A two-dimensional donor in a disc with a magnetic field and a Robin wall: local-energy bounds

In effective atomic units, H = ½(−i∇ + A)² − 2/r acts in the 2D continuum region r < 4, with ∂ψ/∂r = −½ψ at r = 4. The vector potential A_φ = 0.25r describes a uniform field B = 0.5. States go as e^(imφ). Bound E, the second level with m = −2, from both sides. Levels are counted within that sector.

Bounds are rounded outwards (lower ones down, upper ones up). Gaps come from the printed numbers.

Here ½(m/r + A_φ)² = 2/r² − 0.5 + 0.03125r².

Put r = 4x and write the radial function as r² f(x). On 0 < x < 1,
  Hf = [−x f″ − 5f′ − (16 + 16x − 16x³)f]/(32x).
The boundary condition is f′(1) = −4f(1). Any such f with one simple node and a bounded local energy e = Hf/f is the second eigenfunction of H − e, with eigenvalue 0, so E lies between the extremes of e. The node is put at x = 5/8. For e to stay finite, f needs f′(0) = −(16/5)f(0) (the cusp) and f″(5/8) = −8f′(5/8).

The simplest choice is f = 41125 − 131600x + 121770x² − 17344x³ − 14464x⁴ = (5 − 8x)(8225 − 13160x + 3298x² + 1808x³). Then e = (−341 + 12492x + 6238x² − 29936x³ + 6596x⁴ + 3616x⁵)/(32900 − 52640x + 13192x² + 7232x³), which is least at x = 1 and greatest near x = 0.79, so −445/228 ≤ E ≤ 0.76.

Degree 6 allows:
  f = (5 − 8x)(675 − 1080x − 366x² + 1760x³ − 1267x⁴ + 296x⁵) = 3375 − 10800x + 6810x² + 11728x³ − 20415x⁴ + 11616x⁵ − 2368x⁶,
  f′ = −10800 + 13620x + 35184x² − 81660x³ + 58080x⁴ − 14208x⁵,
  f″ = 13620 + 70368x − 244980x² + 232320x³ − 71040x⁴,
  32x·Hf = 37080x − 182448x² + 410672x³ − 556528x⁴ + 391824x⁵ + 39680x⁶ − 288752x⁷ + 185856x⁸ − 37888x⁹,
  e = (927 − 3078x + 5342x² − 5366x³ + 1210x⁴ + 2928x⁵ − 2534x⁶ + 592x⁷)/(2700 − 4320x − 1464x² + 7040x³ − 5068x⁴ + 1184x⁵).
Expand both polynomials in x^j(1 − x)^(7 − j):
j | numerator | denominator | ratio
0 | 927 | 2700 | 0.343
1 | 3411 | 14580 | 0.234
2 | 6341 | 29316 | 0.216
3 | 7619 | 29420 | 0.259
4 | 4051 | 16552 | 0.245
5 | 1079 | 5480 | 0.197
6 | 219 | 984 | 0.223
7 | 21 | 72 | 0.292
The denominators are positive, so f has no other zero and e is a weighted mean of the ratios. Rows 5 and 0, rounded outwards, prove 0.196 ≤ E ≤ 0.344. Subdivision sharpens that to 0.228 ≤ E ≤ 0.344, with e least near x = 0.81.

Degree 8 does better:
  f = (5 − 8x)(675 − 1080x − 201x² + 964x³ + 349x⁴ − 1408x⁵ + 919x⁶ − 200x⁷) = 3375 − 10800x + 7635x² + 6428x³ − 5967x⁴ − 9832x⁵ + 15859x⁶ − 8352x⁷ + 1600x⁸,
  f′ = −10800 + 15270x + 19284x² − 23868x³ − 49160x⁴ + 95154x⁵ − 58464x⁶ + 12800x⁷,
  f″ = 15270 + 38568x − 71604x² − 196640x³ + 475770x⁴ − 350784x⁵ + 89600x⁶,
  32x·Hf = 27180x − 84348x² + 19936x³ + 262264x⁴ − 576596x⁵ + 649520x⁶ − 369184x⁷ − 49280x⁸ + 228144x⁹ − 133632x¹⁰ + 25600x¹¹,
  e = (1359 − 2043x − 2272x² + 9478x³ − 13665x⁴ + 10612x⁵ − 1480x⁶ − 4832x⁷ + 3676x⁸ − 800x⁹)/(5400 − 8640x − 1608x² + 7712x³ + 2792x⁴ − 11264x⁵ + 7352x⁶ − 1600x⁷).
Expand both polynomials in x^j(1 − x)^(9 − j):
j | numerator | denominator | ratio
0 | 1359 | 5400 | 0.2517
1 | 10188 | 39960 | 0.2550
2 | 30308 | 123672 | 0.2451
3 | 50526 | 208136 | 0.2428
4 | 52317 | 211856 | 0.2469
5 | 33161 | 137696 | 0.2408
6 | 14106 | 57936 | 0.2435
7 | 3928 | 15184 | 0.2587
8 | 546 | 2256 | 0.2420
9 | 33 | 144 | 0.2292
Rows 9 and 7, rounded outwards, prove 0.2291 ≤ E ≤ 0.2587. Subdivision sharpens that to 0.2291 ≤ E ≤ 0.2523, with e least at x = 1.

The next level in the sector is Δ ≈ 1.49 higher. Polynomials that share a numerical solution's node, near x = 0.6255, are fitted to flatten e about its energy. Checked exactly, they give:
degree | lower | upper | gap/Δ | seconds
6 | 0.228 | 0.275 | 0.032 | 0.03
8 | 0.24399 | 0.24498 | 6.6e-4 | 0.01
10 | 0.244470 | 0.244507 | 2.5e-5 | 0.03
12 | 0.2444887 | 0.2444904 | 1.1e-6 | 0.04
15 | 0.2444895720 | 0.2444895765 | 3.0e-9 | 0.05

At E ≈ 0.2445 the eigenfunction's series begins 1 − 3.2x + 2.28x² + 1.89x³ − 2.14x⁴ − 1.38x⁵, and f/3375 begins 1 − 3.2x + 2.26x² + 1.90x³ − 1.77x⁴ − 2.91x⁵. The printed f of degree 8 has ⟨r⟩ ≈ 2.519, against 2.520 for the eigenfunction (both uncertified). Its bounds are 0.016 Δ apart, while its mean energy is only 2.6e-6 Δ above E (from unrounded values). With the node held at 5/8, the fit of degree 15 gives only 0.2417 ≤ E ≤ 0.2476, a gap of 0.0040 Δ.

Local-energy bounds on the lowest level at five values of m:
m | lower | upper
1 | −0.5635 | −0.5634
0 | −7.9971 | −7.9970
−1 | −1.0635 | −1.0634
−2 | −0.5589 | −0.5588
−3 | −0.3670 | −0.3669
So E lies above the lowest levels of m = 1, 0, −1, −2 and −3.